SU(2) electrons at fillings 1/2, 9/10 and 11/10 of the lowest Landau level, near a weaker dielectric

Electrons with two degenerate flavours on the infinite plane are confined to the lowest Landau level, with ν particles per flux quantum. Lengths are in magnetic lengths ℓ, and energies in e²/ℓ. A half-space with 0.25 times the host's permittivity begins at distance 0.4, which gives each unit charge an image 0.6. The pair potential is v(r) = 1/r + 0.6/√(r² + 0.64), with transform v̂(k) = 2π(1 + 0.6 exp(−0.8k))/k. We bound ε, the least interaction energy per particle less the uniform mean field, over all flavour states, in this projected model.

Bounds are rounded outwards: lower ones and their terms down, and upper ones (the trial states' energies) up. Gaps and percentages come from the printed numbers.

The guiding centres Rⱼ have a structure factor s = ⟨|Σⱼ exp(ik·Rⱼ)|²⟩/N ≥ 0, averaged over angles and without the mean density's peak. Write x = k² and [f] = ∫s f exp(−x/2) dx. A particle has on average aₘ = 2ν − 2(−1)ᵐ + [Lₘ] ≥ 0 partners of relative angular momentum m, with Laguerre's Lₘ(x). Swapping a pair's flavours gives −(−1)ᵐ, so the SU(2) generators' structure factor, also nonnegative, has moments [Lₘ]′ = 3 − (3/2)aₘ for even m and −3 + (1/2)aₘ for odd m. Pairs of holes can't be negative in number either, so aₘ ≥ 12 − 12/ν for odd m and 4 − 4/ν for even m. With U = v̂/(4π), ε = ε₀ + [U]/2, where ε₀ = −½∫U exp(−x/2) dx = −0.84606, rounded down. Since s ≥ 0, any W ≤ U has [W] ≤ [U], and any Y ≥ 0 has [Y] ≥ 0. A certificate is a W whose moment the constraints bound from below. Interval arithmetic proves each inequality for all x > 0.

ν = 1/2.
W = 0.4L₀ + 0.04L₁ = 0.44 − 0.04x ≤ U

x | 0.5 | 1 | 2 | 4 | 7 | 10 | 15
U | 0.9481 | 0.6348 | 0.4220 | 0.2803 | 0.2026 | 0.1657 | 0.1326
W | 0.4200 | 0.4000 | 0.3600 | 0.2800 | 0.1600 | 0.0400 | −0.1600

So [W] = 0.72 − 0.88ν + 0.4a₀ + 0.04a₁, and ε ≥ −0.8461 + 0.1400 = −0.7061.

ν = 9/10.
W = 0.21725L₀ − 0.00025L₁ − 0.00195L₂ = 0.21505 + 0.00415x − 0.00195x²/2 ≤ U
Y = 0.0009L₀ − 0.0005L₁ + 0.0013L₂ = 0.0017 − 0.0021x + 0.0013x²/2 ≥ 0

x | 0.5 | 1 | 1.6 | 4 | 8.5 | 15
U | 0.9481 | 0.6348 | 0.4815 | 0.2803 | 0.1815 | 0.1326
W | 0.2169 | 0.2182 | 0.2192 | 0.2161 | 0.1799 | 0.0579
Y | 0.0008 | 0.0003 | 4×10⁻⁶ | 0.0037 | 0.0308 | 0.1165

So [W] − [Y]′ = 0.423 − 0.4301ν + 0.2186a₀, and ε ≥ −0.84606 + 0.01795 = −0.82811.

ν = 11/10. Use the same certificate.

So [W] − [Y]′ ≥ 0.02938 + 0.2186(a₀ − 4/11), and ε ≥ −0.84606 + 0.01469 = −0.83137.

Upper bounds come from Hartree–Fock states with full flavours and one partly filled. Uniform occupation f of a flavour gives its particles fε₀.

State | ν = 1/2 | ν = 9/10 | ν = 11/10
uniform occupation | −0.423 | −0.7614 | −0.7768
stripes | −0.606 (period 4.1) | −0.7860 (period 6.8) | −0.7969 (period 6.8)
triangular Wigner crystal | −0.622 | −0.7919 (of holes) | −0.8017
triangular crystal of 2-particle bubbles | −0.611 | −0.7719 (of holes) | −0.7854

Optimized lower bounds follow, first from the pair constraints up to a given m, and last with one group of them left out.

Constraints | ν = 1/2 | ν = 9/10 | ν = 11/10 | Time
s ≥ 0 alone | −0.847 | −0.8461 | −0.8461 | –
m ≤ 1 | −0.706 | −0.8347 | −0.8368 | 0.06 s
m ≤ 3 | −0.706 | −0.8280 | −0.8313 | 0.08 s
m ≤ 5 | −0.706 | −0.8277 | −0.8310 | 0.08 s
m ≤ 7 | −0.706 | −0.8274 | −0.8308 | 0.1 s
m ≤ 11 | −0.706 | −0.8270 | −0.8305 | 0.1 s
m ≤ 15 | −0.706 | −0.8270 | −0.8304 | 0.2 s
m ≤ 19 | −0.706 | −0.8270 | −0.8304 | 0.3 s
m ≤ 19 without aₘ ≥ 0 | −0.847 | −0.8461 | −0.8304 | –
m ≤ 19 without the flavour channel | −0.706 | −0.8277 | −0.8311 | –
m ≤ 19 without hole pairs | – | – | −0.8461 | –

With gaps relative to the best trial energy:
At ν = 1/2, −0.706 ≤ ε ≤ −0.622 (14%); at maximal polarization, the pair constraints of the one partly filled flavour give ε ≥ −0.701.
At ν = 9/10, −0.8270 ≤ ε ≤ −0.7919 (4.4%); at maximal polarization, the pair constraints of the one partly filled flavour give ε ≥ −0.7928.
At ν = 11/10, −0.8304 ≤ ε ≤ −0.8017 (3.6%); at maximal polarization, the pair constraints of the one partly filled flavour give ε ≥ −0.8025.

The first amplitudes at the relaxations' optima are uncertified, and 0 means under 0.0005.

m | 0 | 1 | 2 | 3 | 4 | 5 | 6 | 7
pseudopotential Vₘ | 1.24 | 0.684 | 0.523 | 0.438 | 0.385 | 0.347 | 0.318 | 0.296
ν = 1/2: aₘ with pair constraints | 0 | 0 | 0.19 | 4.69 | 1.07 | 0 | 0 | 0
in the best trial state | 0 | 1.18 | 0 | 2.57 | 0 | 1.99 | 0 | 1.50
ν = 9/10: aₘ with pair constraints | 0 | 2.43 | 3.19 | 0.47 | 0.62 | 3.08 | 0.79 | 5.50
in the best trial state | 0 | 3.56 | 0 | 3.56 | 0 | 3.56 | 0 | 3.56
ν = 11/10: aₘ with pair constraints | 0.36 | 3.08 | 2.98 | 1.48 | 0.87 | 3.61 | 1.01 | 5.59